Bazley's bounds for two charged anyons with statistics parameter 1/2 in a trap, with truncated Coulomb repulsion

Two anyons in a plane gain the phase exp(iπα), α = 1/2, on exchange, and their wavefunction vanishes at contact. They have H = ½(p₁² + p₂² + r₁² + r₂²) + V in oscillator units, with V = 8/(2 + r) at distance r. E is the lowest level with relative angular momentum −2 + α and an unexcited centre of mass.

Bounds are rounded outwards (lower ones down, upper ones up). Gaps come from the printed numbers.

Write the state as f(r) times the free r^(3/2) exp(−r²/4). On f, H = 7/2 + K + V, and means ⟨…⟩ have the weight r⁴ exp(−r²/2). Here Krᵏ = k rᵏ − k(k + 3) rᵏ⁻², so Kr² = −10 + 2r² and Kr⁴ = −28r² + 4r⁴. ⟨Krᵏ⟩ = 0 and ⟨r⟩ = μ = (8/3)√(2/π) ≈ 2.127692 give ⟨r²⟩ = 5, ⟨r³⟩ = 6μ, ⟨r⁴⟩ = 35, ⟨r⁵⟩ = 48μ, ⟨r⁶⟩ = 315, ⟨r⁷⟩ = 480μ, ⟨r⁸⟩ = 3465 and ⟨r⁹⟩ = 5760μ.

K has eigenfunctions f₀ = 1, f₁ = 1 − (1/5)r² and f₂ = 1 − (2/5)r² + (1/35)r⁴, at 0, 2 and 4, and ⟨f₁²⟩ = ⟨1 − (2/5)r² + (1/25)r⁴⟩ = 1 − 2 + 7/5 = 2/5 and ⟨f₂²⟩ = ⟨1 − (4/5)r² + (38/175)r⁴ − (4/175)r⁶ + (1/1225)r⁸⟩ = 1 − 4 + 38/5 − 36/5 + 99/35 = 8/35. If P projects on the first n, Schwarz's inequality gives Bazley's V ≥ P(PV⁻¹P)⁻¹P. K plus this smaller operator is an n × n matrix with all other levels untouched, so its levels are lower bounds. V⁻¹ = (2 + r)/8 needs
⟨f₀|2 + r|f₀⟩ = ⟨2 + r⟩ = 2 + μ
⟨f₀|2 + r|f₁⟩ = ⟨2 + r − (2/5)r² − (1/5)r³⟩ = 2 + μ − 2 − (6/5)μ = −(1/5)μ
⟨f₁|2 + r|f₁⟩ = ⟨2 + r − (4/5)r² − (2/5)r³ + (2/25)r⁴ + (1/25)r⁵⟩ = 4/5 + (13/25)μ
⟨f₀|2 + r|f₂⟩ = ⟨2 + r − (4/5)r² − (2/5)r³ + (2/35)r⁴ + (1/35)r⁵⟩ = −(1/35)μ
⟨f₁|2 + r|f₂⟩ = ⟨2 + r − (6/5)r² − (3/5)r³ + (38/175)r⁴ + (19/175)r⁵ − (2/175)r⁶ − (1/175)r⁷⟩ = −(23/175)μ
⟨f₂|2 + r|f₂⟩ = ⟨2 + r − (8/5)r² − (4/5)r³ + (76/175)r⁴ + (38/175)r⁵ − (8/175)r⁶ − (4/175)r⁷ + (2/1225)r⁸ + (1/1225)r⁹⟩ = 16/35 + (433/1225)μ.
Normalized, V⁻¹ ≈ [[0.5160, −0.08410, −0.01589], [−0.08410, 0.5957, −0.1156], [−0.01589, −0.1156, 0.6613]], which is inverted before rounding.
n = 1 gives the level 8/(2 + μ) ≈ 1.938 < 2, so E − 7/2 ≥ 1.938.
For n = 2, inverting and adding K gives [[1.984, 0.280], [0.280, 3.718]], with lowest eigenvalue 2.851 − √(0.867² + 0.280²) ≈ 1.940 < 4, so E − 7/2 ≥ 1.939.
For n = 3, inverting and adding K gives [[1.990, 0.300, 0.100], [0.300, 3.783, 0.319], [0.100, 0.319, 5.570]], with lowest eigenvalue 1.941 < 6, so E − 7/2 ≥ 1.940.

Rayleigh–Ritz in the same functions gives upper bounds. Here are the bounds on E − 7/2, with gaps relative to V's shift of this level, about 1.94.
n | lower | upper | gap
1 | 1.938 | 1.993 | 2.8%
2 | 1.9396 | 1.9422 | 0.13%
4 | 1.94083 | 1.94116 | 0.017%
8 | 1.941050 | 1.941090 | 0.0021%
16 | 1.9410806 | 1.9410848 | 0.00022%
32 | 1.94108407 | 1.94108447 | 2.1×10⁻⁵%
Inner projections and Rayleigh–Ritz on 8 powers of r, odd ones included (30 ms), give 1.941084412 ≤ E − 7/2 ≤ 1.941084455. Altogether 5.441084412 ≤ E ≤ 5.441084455.